The spin of six strongly repelling electrons on a seven-site cluster with 13 bonds

The seven sites have one orbital each, and the 13 bonds are 1–2–3–4–5–6, 1–5, 2–4, 2–6, 2–7, 3–5, 3–6, 3–7 and 5–7. The Hamiltonian is H = −t Σ hᵢⱼ + U Σ nᵢ↑nᵢ↓, where hᵢⱼ = Σσ (c†ᵢσ cⱼσ + h.c.) hops along a bond. Here t = −1, so energies are in units of |t|.

This finite Hubbard model holds six electrons, and E(S) is its lowest energy with total spin S. Which spin does the ground state have at large U, and from which U on can that be proved?

Each U that suffices for the proof is rounded up, as are bounds marked ≤, and any U up to which a trial state wins is rounded down. Ratios and percentages come from the printed numbers.

The one-electron levels are −2.83045, −1.48612, 0 (three times), 0.36057 and 3.95601. The fully polarized state fills the lowest six, for an energy of −3.9560 at any U. There is one hole, and the product of the matrix elements −t is positive around every loop, so Nagaoka's theorem puts that state among the lowest at U = ∞. Let T be the hopping, P project on states with no doubly occupied site, and Q = 1 − P. At U = ∞ only PTP is left.

S | multiplets in P | in Q | lowest of T | lowest of PTP
0 | 35 | 455 | −8.6331 | −3.0098
1 | 63 | 525 | −8.6331 | −3.5120
2 | 35 | 105 | −7.1470 | −3.8529
3 | 7 | 0 | −3.9560 | −3.9560

The septet wins at U = ∞, and since that state feels no repulsion, its energy E* ≈ −3.9560 is an upper bound at every U. For another spin, let γ be the height of PTP above E*, and κ the depth of T below E*, so that Q(H − E*)Q ≥ U − κ. With B = QTP, the Schur complement shows that this spin lies above E* once U > κ + ‖B(PTP − E*)⁻¹B†‖, and more crudely once U > κ + ‖B‖²/γ. For S = 2 the crude value is about 3.1910 + 18.20/0.1031. Keeping all of QHQ gives the exact U at which the spin passes E*. Each value is rounded up and verified (0.3 s in all), and covers every larger U.

S | κ | γ | ‖B‖² | U that suffices: crude | with the resolvent | with all of QHQ
0 | 4.6771 | 0.9462 | 26.27 | 32.5 | 20.2 | 13.7
1 | 4.6771 | 0.4440 | 26.18 | 63.7 | 27.2 | 21.2
2 | 3.1910 | 0.1031 | 18.20 | 180 | 46.5 | 42.2

So the ground state is a septet for every U ≥ 42.2. The crude test asks for 4.3 times that, and the resolvent for 1.10 times. Trial states show where full polarization fails. Moving the top electron to the lowest orbital with its spin reversed gains 3.1910, and costs U times the double occupancy Σ⟨nᵢ↑⟩⟨nᵢ↓⟩ = 0.200×0.122 + 2×0.787×0.244 + 0.638×0.001 + 3×0.862×0.130 ≈ 0.745. A Gutzwiller factor g on the doubly occupied amplitudes trades one for the other.

g | ⟨T⟩ − E* ≤ | double occupancy ≤ | beats E* for U <
1 | −3.1910 | 0.74496 | 4.28
0.7 | −3.0137 | 0.58869 | 5.11
0.5 | −2.4989 | 0.42204 | 5.92
0.3 | −1.3326 | 0.20816 | 6.40
0.2 | −0.4463 | 0.10462 | 4.26
0.1 | 0.5785 | 0.02838 | never

The best state with one reversed spin beats E* up to U = 42.1. The threshold for full polarization therefore lies between 42.1 and 42.2. The table's best Gutzwiller state gets to 15% of the latter. Uncertified values of E(S) − E*, for the spins that depend on U, are:

U | S = 0 | S = 1 | S = 2
1 | −3.585 | −3.632 | −2.489
2 | −2.736 | −2.739 | −1.894
5 | −1.280 | −1.284 | −0.877
10 | −0.321 | −0.479 | −0.355
20 | 0.306 | −0.025 | −0.118
50 | 0.725 | 0.255 | 0.016
100 | 0.847 | 0.350 | 0.060

Other electron numbers N < 7 go the same way.

N | E* | other S | κ | γ | ‖B‖² | U with the resolvent | with all of QHQ
2 | −4.5927 (S = 0) | 1 | −0.2761 | 0.2761 | 0.00 | 0 | 0
3 | −5.7132 (S = 1/2) | 3/2 | −1.3966 | 1.3966 | 0.00 | 0 | 0
4 | −5.3677 (S = 0) | 1 | 1.7793 | 0.0636 | 19.28 | 104 | 98.6
4 | the same | 2 | −1.0511 | 1.0511 | 0.00 | 0 | 0
5 | −4.9236 (S = 1/2) | 3/2 | 2.2234 | 0.1093 | 20.37 | 61.8 | 57.2
5 | the same | 5/2 | −0.6070 | 0.6070 | 0.00 | 0 | 0